Covering a molecule with small reduced density matrices: one C–H σ bond and two C–O σ bonds of the molecule NOC1CO1 with its C3–H8 bond stretched to 1.45 Å

The molecule C₂H₅NO₂ (SMILES NOC1CO1, with its heavy atoms numbered from the left), with its C3–H8 bond stretched from 1.09 to 1.45 Å. Bond lengths in Å: O2–C3 1.38; C3–O5 1.39. We keep 6 electrons in 6 localized RHF/6-31G* orbitals, and freeze the other 34. Filled in the mean field: 1 = σ(O2–C3), 2 = σ(C3–O5), 3 = σ(C3–H8). Empty: 4 = σ*(C3–H8), 5 = σ*(C3–O5), 6 = σ*(O2–C3).

H = Σ h_pq E_pq + ½ Σ (pq|rs)(E_pq E_rs − δ_qr E_ps), where E_pq = a_p†a_q + b_p†b_q, and a and b annihilate up and down electrons. Our bounds are for this finite model, defined by these rounded integrals, with h_pq = h_qp, (pq|rs) = (qp|rs) = (rs|pq) and all others zero. Repulsion integrals under 15 were replaced by their mean field. All energies are in millihartree.
h11 = −3366, h22 = −3153, h33 = −2619, h44 = −2121, h55 = −2242, h66 = −2252, h12 = −70, h13 = −116, h14 = −6, h15 = −59, h16 = 192, h23 = −96, h24 = −18, h25 = −243, h26 = 59, h34 = −418, h35 = −38, h36 = 43, h45 = −4, h46 = 15, h56 = 41
(11|11) = 858, (11|22) = 369, (11|33) = 362, (11|44) = 381, (11|55) = 433, (11|66) = 712, (22|22) = 799, (22|33) = 358, (22|44) = 370, (22|55) = 675, (22|66) = 422, (33|33) = 600, (33|44) = 568, (33|55) = 400, (33|66) = 399, (44|44) = 578, (44|55) = 415, (44|66) = 417, (55|55) = 652, (55|66) = 487, (66|66) = 675
(14|14) = 15, (15|15) = 16, (16|16) = 175, (25|25) = 170, (26|26) = 15, (34|34) = 162, (35|35) = 23, (36|36) = 22, (45|45) = 26, (46|46) = 26, (56|56) = 33
(11|13) = 17, (11|14) = −34, (11|16) = 92, (11|25) = 85, (11|26) = −30, (11|34) = 102, (11|35) = −20, (11|36) = −40, (11|45) = −36, (11|46) = −36, (11|56) = −17, (22|15) = 30, (22|16) = −75, (22|23) = 17, (22|24) = −20, (22|25) = −78, (22|34) = 97, (22|35) = 40, (22|36) = 18, (22|45) = 32, (22|46) = 33, (22|56) = −23, (33|14) = 29, (33|16) = −67, (33|24) = 26, (33|25) = 75, (33|34) = 20, (33|56) = 31, (44|14) = 25, (44|16) = −67, (44|24) = 23, (44|25) = 76, (44|56) = 24, (55|15) = 18, (55|16) = −86, (55|34) = 121, (55|35) = 21, (55|46) = 27, (66|14) = −24, (66|16) = 21, (66|25) = 95, (66|26) = −20, (66|34) = 122, (66|36) = −20, (66|45) = −28
(13|34) = 18, (14|16) = −23, (15|56) = −18, (16|25) = −30, (16|34) = −36, (16|46) = −22, (23|34) = 15, (24|25) = 22, (25|34) = 39, (25|45) = −16, (26|56) = 18, (35|45) = 22, (36|46) = 21

We want to raise a lower bound on the energy E of the lowest singlet by treating small clusters of orbitals exactly. Which clusters should they be, and how much does it matter that they agree where they overlap? The variational 2-RDM (two-electron reduced density matrix) lower bound, or bootstrap, is a semidefinite program. Its unknowns are the one- and two-body moments (expectation values), and it minimizes ⟨H⟩ under conditions that the true state meets. The moments that it finds, the minimizer, need not be those of any state. They can be taken real, and averaged over spin rotations. We start with the sum rules ⟨N⟩ = 6, ⟨E_pq N⟩ = 6⟨E_pq⟩ and ⟨S²⟩ = 0, and with ⟨O†O⟩ ≥ 0 for every O that removes two electrons (the P condition), adds two (Q) or moves one (G). At each step we try several further conditions, and keep the cheapest that gains at least three quarters as much as the best.

For orbital 1, say, α1 = a1†a1, β1 = b1†b1, α1′ = 1 − α1, n1 = E11, m1 = 2 − n1, S1 is its spin, and d1 projects on double occupation. A configuration lists the number of electrons in each orbital. The upper bound comes from a trial state, here the lowest singlet eigenvector, at −11721.501. Its main configurations, with their weights rounded down, are 222000 96.3%, 220200 2.0%, 202020 0.67%, 022002 0.54%, 211110 0.09%, 121101 0.06%. Numbers are computed in floating point unless they are called proved. Proved bounds are rounded outwards. Unproved energies and gains can be off by 1 in their last digit, as we round them so that they add up. Working uses the printed numbers, an expectation value given without working uses the unrounded moments, and a 0 may be a small number rounded.

Step 1. P, Q and G give −11723.735, which leaves a gap of 2.234. We show a few of the moments, rounded, in units of 10⁻⁴. We mostly pick ones that differ a lot from the trial state's, or that a test below depends on.
moment | meaning | trial state | minimizer
m1m3 | holes in σ(O2–C3) times holes in σ(C3–H8) | 15 | 91
m1n5 | holes in σ(O2–C3) times electrons in σ*(C3–O5) | 7 | 98
m2n6 | holes in σ(C3–O5) times electrons in σ*(O2–C3) | 7 | 93
n5n6 | electrons in σ*(C3–O5) times electrons in σ*(O2–C3) | 6 | 98
E31² | a pair from σ(O2–C3) to σ(C3–H8) | 33 | 86
E52² | a pair from σ(C3–O5) to σ*(C3–O5) | −1668 | −1710
E61² | a pair from σ(O2–C3) to σ*(O2–C3) | −1492 | −1534
Against the trial state, the minimizer changes the terms of H that move no electrons by +3.64. Among the others, it saves most on moving a pair from σ(O2–C3) to σ*(O2–C3) (−0.75), then a pair from σ(C3–O5) to σ*(C3–O5) (−0.72), then a pair from σ(C3–H8) to σ*(C3–O5) (−0.65).
With K = n4 + n5 + n6 electrons excited, ⟨K(K − 1)⟩/⟨K⟩ would be 1 for double excitations alone. It is 1.04 in the trial state and 1.68 in the minimizer, whose excitations come in larger bunches.

Erdahl's T1 condition is ⟨O†O + OO†⟩ ≥ 0 for any sum O of products of three annihilators. The three-body terms cancel. T2 is like T1, but for products of a creator followed by two annihilators. The negative eigenvalues of the whole T1 matrix, over spin orbitals, add up to −902 in those units, with most weight on products of the orbitals 345 (7%), 234 (7%), 156 (6%) and 346 (6%). Those of T2 add up to −4236, led by 2†34 (3%), 1†34 (3%), 5†34 (3%) and 4†25 (3%).

To find the numbered tests, we scan thousands of simple inequalities at the minimizer, and pick a few that it breaks, favouring short ones with a large estimated gain.

(1) This tests the amplitude for moving a pair from σ(C3–H8) to σ*(C3–H8) with the T2 operators u = b1†a3a4, v = b3†a1a4 and w = b4†a1a3, writing (u,v) for ⟨u†v + vu†⟩.
(u,u) = ⟨β1′α3α4 + β1α3′α4′⟩ = ⟨½ m3 − ¼ m1m3 + ¼ m1n4 − ¼ m3n4 + ⅓ S1·S3 + ⅓ S1·S4 + ⅓ S3·S4⟩ = ½(458) − ¼(91) + ¼(87) − ¼(897) + ⅓(3) + ⅓(−5) + ⅓(−9) ≈ 0.1
(v,v) = ⟨α1β3′α4 + α1′β3α4′⟩ = ⟨½ m1 − ¼ m1m3 − ¼ m1n4 + ¼ m3n4 + ⅓ S1·S3 + ⅓ S1·S4 + ⅓ S3·S4⟩ = ½(145) − ¼(91) − ¼(87) + ¼(897) + ⅓(3) + ⅓(−5) + ⅓(−9) ≈ 249
(w,w) = ⟨α1α3β4′ + α1′α3′β4⟩ = ⟨1 − ½ m1 − ½ m3 − ½ n4 + ¼ m1m3 + ¼ m1n4 + ¼ m3n4 + ⅓ S1·S3 + ⅓ S1·S4 + ⅓ S3·S4⟩ = 10000 − ½(145) − ½(458) − ½(462) + ¼(91) + ¼(87) + ¼(897) + ⅓(3) + ⅓(−5) + ⅓(−9) ≈ 9733
(u,v) = ⟨−a3†b3†b1a1⟩ = ⟨−½ E31²⟩ = −½(86) = −43
(u,w) = ⟨a4†b4†b1a1⟩ = ⟨½ E41²⟩ = ½(−330) = −165
(v,w) = ⟨−a4†b4†b3a3⟩ = ⟨−½ E43²⟩ = −½(−2884) = 1442
For O = 19u + 8v − w, (O,O) = 361(0.1) + 64(249) + 9733 + 304(−43) − 38(−165) − 16(1442) ≈ −4169, which is impossible. The trial state gives 2768.

We can ask that a few orbitals have a positive reduced density matrix, with only the electron numbers and spins that the other orbitals can complete. Its higher moments are new unknowns, shared with any other condition on those orbitals.
A condition's cost is its number of Lagrange multipliers: one for an equation or inequality, and r(r + 1)/2 for each spin block with r rows, which makes 2034 for P, Q and G. Its least eigenvalue is that of its matrix at the current minimizer, in the moments' units, with a row for each distinct product of operators. Its gain is the rise in the bound when we add it and solve again. A density matrix has a row for each allowed state. Higher moments are chosen to make the least eigenvalue as large as possible, even where kept conditions share them.
We rank the small sets of orbitals by an estimate of their gain, and try the leading ones and a few others. Once we have kept two sets of four orbitals, we rank only sets of three, and try a set of four only if a test points to it or it was a runner-up in the last step.
condition | cost | least eigenvalue | gain
density matrix of {1,3,4} | 105 | −1.3 | 0.344
density matrix of {2,3,4} | 105 | −1.6 | 0.309
density matrix of {2,5,6} | 105 | −1.3 | 0.164
density matrix of {2,3,4,5} | 860 | −0.92 | 0.728
density matrix of {3,4,5,6} | 860 | −0.79 | 1.032
We keep the density matrix of {3,4,5,6}, and the gap falls to 1.202.

T2′ extends T2 by letting each of its two squares add its own single annihilators, on any of the same orbitals, to O. Braces limit O to some orbitals. Doublet or quartet limits O to that spin. An independent density matrix keeps its higher moments to itself, which matters only if it has two or more orbitals in common with another. Three-positivity is ⟨O†O⟩ ≥ 0 for every O with terms of degree one and three, with the three-body moments as new unknowns.
How much of that density matrix was needed? Each of these follows from it, and is tried in its place.
condition | cost | least eigenvalue | gain | part of its gain
T1 on {3,4,5,6} | 220 | −13 | 0.366 | 35%
quartet T2 on {3,4,5,6} | 300 | −15 | 0.335 | 32%
density matrices of {3,4,5}, {3,4,6}, {3,5,6} and {4,5,6} | 420 | −1.1 | 0.476 | 46%
independent density matrices of {3,4,5}, {3,4,6}, {3,5,6} and {4,5,6} | 420 | – | 0.438 | 42%
T2′ on {3,4,5,6} | 2928 | −27 | 0.803 | 78%
T1 on {3,4,5,6} plus T2′ on {3,4,5,6} | 3148 | – | 0.806 | 78%
three-positivity on {3,4,5,6} | 5732 | −18 | 0.938 | 91%

Step 2.
moment | meaning | trial state | minimizer
m1m2 | holes in σ(O2–C3) times holes in σ(C3–O5) | 6 | 58
m1n5 | holes in σ(O2–C3) times electrons in σ*(C3–O5) | 7 | 58
E21² | a pair from σ(O2–C3) to σ(C3–O5) | 15 | 49
E43² | a pair from σ(C3–H8) to σ*(C3–H8) | −2870 | −2892
E51² | a pair from σ(O2–C3) to σ*(C3–O5) | −92 | −312
⟨K(K − 1)⟩/⟨K⟩ is 1.31, against 1.04 in the trial state.

(2) This tests the amplitude for moving a pair from σ(O2–C3) to σ(C3–O5) with the T2 operators u = a2†a1a6, v = b1†b2a6 and w = a2†a3a6.
(u,u) = ⟨α1α2′α6 + α1′α2α6′⟩ = ⟨½ m1 − ¼ m1m2 − ¼ m1n6 + ¼ m2n6 − ⅓ S1·S2 + ⅓ S1·S6 − ⅓ S2·S6⟩ = ½(140) − ¼(58) − ¼(257) + ¼(55) − ⅓(−1) + ⅓(−7) − ⅓(0) = 3
(v,v) = ⟨β1′β2α6 + β1β2′α6′⟩ = ⟨½ m2 − ¼ m1m2 + ¼ m1n6 − ¼ m2n6 − ⅓ S1·S2 + ⅓ S1·S6 − ⅓ S2·S6⟩ = ½(174) − ¼(58) + ¼(257) − ¼(55) − ⅓(−1) + ⅓(−7) − ⅓(0) = 121
(w,w) = ⟨α2′α3α6 + α2α3′α6′⟩ = ⟨½ m3 − ¼ m2m3 + ¼ m2n6 − ¼ m3n6 − ⅓ S2·S3 − ⅓ S2·S6 + ⅓ S3·S6⟩ = ½(460) − ¼(46) + ¼(55) − ¼(44) − ⅓(0) − ⅓(0) + ⅓(−2) ≈ 221
(u,v) = ⟨a2†b2†b1a1⟩ = ⟨½ E21²⟩ = ½(49) = 24.5
(u,w) = ⟨−a3†a1 + a3†a1α2′ + a3†a1α6⟩ = ⟨−½ E31 + ⅙ E31m2 + ⅙ E31n6 + ⅙ E32E21 − ⅙ E61E36⟩ = −½(41) + ⅙(−11) + ⅙(17) + ⅙(−17) − ⅙(−13) ≈ −20.2
(v,w) = ⟨a3†b1†b2a2⟩ = ⟨½ E12E32⟩ = ½(−6) = −3
For O = 12u − 2v + w, (O,O) = 144(3) + 4(121) + 221 − 48(24.5) + 24(−20.2) − 4(−3) ≈ −512, which is impossible. The trial state gives 585.

condition | cost | least eigenvalue | gain if independent | gain
density matrix of {1,2,5} | 105 | −0.52 | – | 0.065
density matrix of {1,2,6} | 105 | −0.49 | – | 0.058
density matrix of {1,3,4} | 105 | −0.39 | 0.038 | 0.045
density matrix of {2,3,5} | 105 | −0.13 | 0.007 | 0.021
density matrix of {2,5,6} | 105 | −0.42 | 0.045 | 0.048
density matrix of {1,2,3,6} | 860 | −0.41 | 0.213 | 0.231
density matrix of {1,2,4,5} | 860 | −0.40 | 0.292 | 0.312
density matrix of {2,3,4,5} | 860 | −0.43 | 0.225 | 0.289
We keep the density matrix of {1,2,4,5}, and the gap falls to 0.890.

Step 3.
moment | meaning | trial state | minimizer
m1m3 | holes in σ(O2–C3) times holes in σ(C3–H8) | 15 | 40
m1n5 | holes in σ(O2–C3) times electrons in σ*(C3–O5) | 7 | 33
m1n6 | holes in σ(O2–C3) times electrons in σ*(O2–C3) | 242 | 253
E43² | a pair from σ(C3–H8) to σ*(C3–H8) | −2870 | −2893
E42m1 | an electron from σ(C3–O5) to σ*(C3–H8), times holes in σ(O2–C3) | 0 | −10

The negative eigenvalues of T1 add up to −235, led by 146 (10%), 346 (9%), 234 (8%) and 235 (8%). Those of T2 add up to −879, led by 2†16 (5%), 6†25 (4%), 1†34 (4%) and 3†16 (3%).

(3) This tests the amplitude for moving an electron from σ*(C3–H8) to σ*(O2–C3) with the T2 operators u = b2†a1a6, v = b4†a1a6 and w = b6†a1a6.
(u,u) = ⟨α1β2′α6 + α1′β2α6′⟩ = ⟨½ m1 − ¼ m1m2 − ¼ m1n6 + ¼ m2n6 + ⅓ S1·S2 + ⅓ S1·S6 + ⅓ S2·S6⟩ = 3
(v,v) = ⟨α1β4′α6 + α1′β4α6′⟩ = ⟨½ n6 + ¼ m1n4 − ¼ m1n6 − ¼ n4n6 + ⅓ S1·S4 + ⅓ S1·S6 + ⅓ S4·S6⟩ = 4
(w,w) = ⟨α1α6β6′ + α1′α6′β6⟩ = ⟨½ n6 − d6 + ⅔ S1·S6⟩ = 2
(u,v) = ⟨b4†b2α1′ − b4†b2α6⟩ = ⟨⅓ E42m1 − ⅓ E42n6 − ⅙ E41E12 − ⅙ E62E46⟩ = −2
(u,w) = ⟨b6†b2α1′ − b6†b2α6⟩ = ⟨−½ E62n6 + ⅓ E62m1 − ⅙ E61E12⟩ = −2
(v,w) = ⟨b6†b4α1′ − b6†b4α6⟩ = ⟨−½ E64n6 + ⅓ E64m1 − ⅙ E61E14⟩ = −3
For O = u + v + w, (O,O) = 3 + 4 + 2 + 2(−2) + 2(−2) + 2(−3) = −5, which is impossible. The trial state gives 6.2.

condition | cost | least eigenvalue | gain if independent | gain
density matrix of {1,3,4} | 105 | −0.28 | 0.016 | 0.019
density matrix of {1,4,6} | 105 | −0.27 | 0.047 | 0.056
density matrix of {2,3,4} | 105 | −0.17 | 0.007 | 0.013
density matrix of {2,5,6} | 105 | −0.14 | 0.006 | 0.008
density matrix of {1,2,3,6} | 860 | −0.24 | 0.118 | 0.142
density matrix of {1,2,4,6} | 860 | −0.17 | 0.167 | 0.192
density matrix of {2,3,4,5} | 860 | −0.17 | 0.111 | 0.207
We keep the density matrix of {2,3,4,5}, and the gap falls to 0.683.

Step 4.
moment | meaning | trial state | minimizer
m1m2 | holes in σ(O2–C3) times holes in σ(C3–O5) | 6 | 29
m1n5 | holes in σ(O2–C3) times electrons in σ*(C3–O5) | 7 | 32
n4n6 | electrons in σ*(C3–H8) times electrons in σ*(O2–C3) | 16 | 37
E43² | a pair from σ(C3–H8) to σ*(C3–H8) | −2870 | −2888
E64n6 | an electron from σ*(C3–H8) to σ*(O2–C3), times electrons in σ*(O2–C3) | −17 | −13
Against the trial state, the minimizer changes the terms of H that move no electrons by +1.68. Among the others, it saves most on moving a pair from σ(C3–H8) to σ*(C3–H8) (−0.29), then two electrons from σ(C3–O5) and σ(C3–H8) to σ*(C3–H8) and σ*(C3–O5) (−0.27), then a pair from σ(O2–C3) to σ*(O2–C3) (−0.26).

(4) This tests the amplitude for moving an electron from σ*(C3–H8) to σ*(O2–C3) with the T2 operators u = b4†a1a6, v = b6†a1a6 and w = b6†a1a4.
(u,u) = ⟨α1β4′α6 + α1′β4α6′⟩ = ⟨½ n6 + ¼ m1n4 − ¼ m1n6 − ¼ n4n6 + ⅓ S1·S4 + ⅓ S1·S6 + ⅓ S4·S6⟩ = ½(135) + ¼(45) − ¼(252) − ¼(37) + ⅓(−1) + ⅓(−7) + ⅓(−1) = 3.5
(v,v) = ⟨α1α6β6′ + α1′α6′β6⟩ = ⟨½ n6 − d6 + ⅔ S1·S6⟩ = ½(135) − 61 + ⅔(−7) ≈ 1.8
(w,w) = ⟨α1α4β6′ + α1′α4′β6⟩ = ⟨½ n4 − ¼ m1n4 + ¼ m1n6 − ¼ n4n6 + ⅓ S1·S4 + ⅓ S1·S6 + ⅓ S4·S6⟩ = ½(460) − ¼(45) + ¼(252) − ¼(37) + ⅓(−1) + ⅓(−7) + ⅓(−1) = 269.5
(u,v) = ⟨b6†b4α1′ − b6†b4α6⟩ = ⟨−½ E64n6 + ⅓ E64m1 − ⅙ E61E14⟩ = −½(−13) + ⅓(−38) − ⅙(−16) = −3.5
(u,w) = ⟨−a6†b6†b4a4⟩ = ⟨−½ E64²⟩ = −½(44) = −22
(v,w) = ⟨a6†a4 − a6†a4α1′ − a6†a4β6⟩ = ⟨½ E64 − ½ E64n6 − ⅙ E64m1 − ⅙ E61E14⟩ = ½(−26) − ½(−13) − ⅙(−38) − ⅙(−16) = 2.5
For O = 12u + 12v + w, (O,O) = 144(3.5) + 144(1.8) + 269.5 + 288(−3.5) + 24(−22) + 24(2.5) ≈ −443, which is impossible. The trial state gives 413.

condition | cost | least eigenvalue | gain if independent | gain
density matrix of {1,3,4} | 105 | −0.27 | 0.020 | 0.026
density matrix of {1,3,6} | 105 | −0.09 | 0.008 | 0.023
density matrix of {1,4,6} | 105 | −0.31 | 0.062 | 0.071
density matrix of {2,4,6} | 105 | 0.18 | 0.000 | 0.000
density matrix of {1,2,3,6} | 860 | −0.16 | 0.095 | 0.121
density matrix of {1,2,4,6} | 860 | −0.16 | 0.141 | 0.161
We keep the density matrix of {1,2,4,6}, and the gap falls to 0.522.

Step 5.
moment | meaning | trial state | minimizer
m1n5 | holes in σ(O2–C3) times electrons in σ*(C3–O5) | 7 | 18
m2n6 | holes in σ(C3–O5) times electrons in σ*(O2–C3) | 7 | 17
n5n6 | electrons in σ*(C3–O5) times electrons in σ*(O2–C3) | 6 | 16
E43² | a pair from σ(C3–H8) to σ*(C3–H8) | −2870 | −2890
E52E43 | electrons from σ(C3–O5) to σ*(C3–O5) and from σ(C3–H8) to σ*(C3–H8) | −613 | −643

The negative eigenvalues of T1 add up to −78, led by 146 (12%), 346 (10%), 235 (9%) and 134 (8%). Those of T2 add up to −283, led by 2†16 (5%), 1†34 (4%), 1†25 (4%) and 3†16 (4%).

condition | cost | least eigenvalue | gain if independent | gain
density matrix of {1,2,3} | 105 | −0.07 | 0.002 | 0.012
density matrix of {1,3,4} | 105 | −0.10 | 0.006 | 0.016
density matrix of {1,3,5} | 105 | 0.17 | 0.000 | 0.000
density matrix of {1,5,6} | 105 | 0 | 0.000 | 0.003
density matrix of {1,2,3,6} | 860 | −0.07 | 0.069 | 0.116
We keep the density matrix of {1,2,3,6}, and the gap falls to 0.406.

These five additions cost 4300. Leaving out each addition in turn would lose 0.166, 0.064, 0.147, 0.156 and 0.116. For comparison, P, Q and G would leave 0.993 with the density matrices of all triples at a cost of 2100, or 0.439 with all of T1 at a cost of 2695, or 0.028 with all of T2′ at a cost of 30201.

For the conditions that we kept, the Lagrange multipliers write H as a constant plus terms with nonnegative expectation values (a sum-of-squares certificate, too long to print). Rounding them and the trial state, checking in exact arithmetic and rounding the result outwards proves −11721.908 ≤ E ≤ −11721.501.
Evaluating the certificate in the trial state shows where the remaining gap is, rounded so as to add up: 0.013 in P, 0.014 in Q, 0.256 in G, 0.044 in the density matrix of {3,4,5,6}, 0.011 in the density matrix of {1,2,4,5}, 0.023 in the density matrix of {2,3,4,5}, 0.019 in the density matrix of {1,2,4,6} and 0.026 in the density matrix of {1,2,3,6}.